The saturation field of the spin-(3/2, 1) Heisenberg sawtooth chain

Each cell n ∈ ℤ has spins aₙ and bₙ of lengths 3/2 and 1 (ħ = 1), and

H = H₀ − h Sᶻ_total, with H₀ = Σₙ [aₙ·bₙ + bₙ·aₙ₊₁ + 0.5 aₙ·aₙ₊₁].

Bracket h_sat, the least h at which the polarized state is a ground state.

Upper bounds are rounded up, after adding a tiny safety margin.

The polarized state has ⟨H₀⟩ = 2 × 3/2 + 0.5 × 9/4 = 4.125 per cell. A magnon (one spin lowered by a step) of momentum k costs an eigenvalue of h + T, where the Hermitian matrix T has

T_aa = −3.5 + 1.5 cos k, T_bb = −3, T_ab = 0.5√6 (1 + e^(−ik)).

With u = cos k, det(h + T) = (h − 5)(h + 1.5u − 1.5). The largest root in h is the same at every k (a flat band). Below it a magnon lowers the energy, so h_sat ≥ h₁ = 5.

For each spin let ν = s − Sᶻ and β = S⁺/√(2s). Then, summing the quadratic form over sites, H = const + β†(h + T)β + V, with

V = Σₙ [ν(aₙ)ν(bₙ) + ν(bₙ)ν(aₙ₊₁) + 0.5 ν(aₙ)ν(aₙ₊₁) + (h − 3.5) ν(aₙ)(ν(aₙ) − 1)/3 + (h − 3) ν(bₙ)(ν(bₙ) − 1)/2].

At h = 5, with |A|² = A†A, β†(h + T)β = Σₙ [(1/4) |a⁺ₙ + 2b⁺ₙ + a⁺ₙ₊₁|²]. Every part is nonnegative at h₁, so h_sat = h₁ exactly.

For comparison, H is the sum of the translates of

K = a₁·b₁ + b₁·a₂ + (1/2) a₁·a₂ − h[(1/2) (aᶻ₁ + aᶻ₂) + bᶻ₁],

whose polarized state lies below all its states with 1, 2, 3 and 4 magnons beyond h ≈ 5.00000, 4.500, 4.000 and 3.428 respectively (no larger number needs more than the highest of these), so h_sat ≤ 5.00001.

With coupling g on aₙ·aₙ₊₁, the cluster b₁…b₃ confirms each h₁ as h_sat to 0.00001:

g | h₁ | reached at
−0.5 | 5 | k = 0
0.25 | 5 | k = 0
0.75 | 6.5 | k = π
1 | 8 | k = π
1.5 | 11 | k = π
2 | 14 | k = π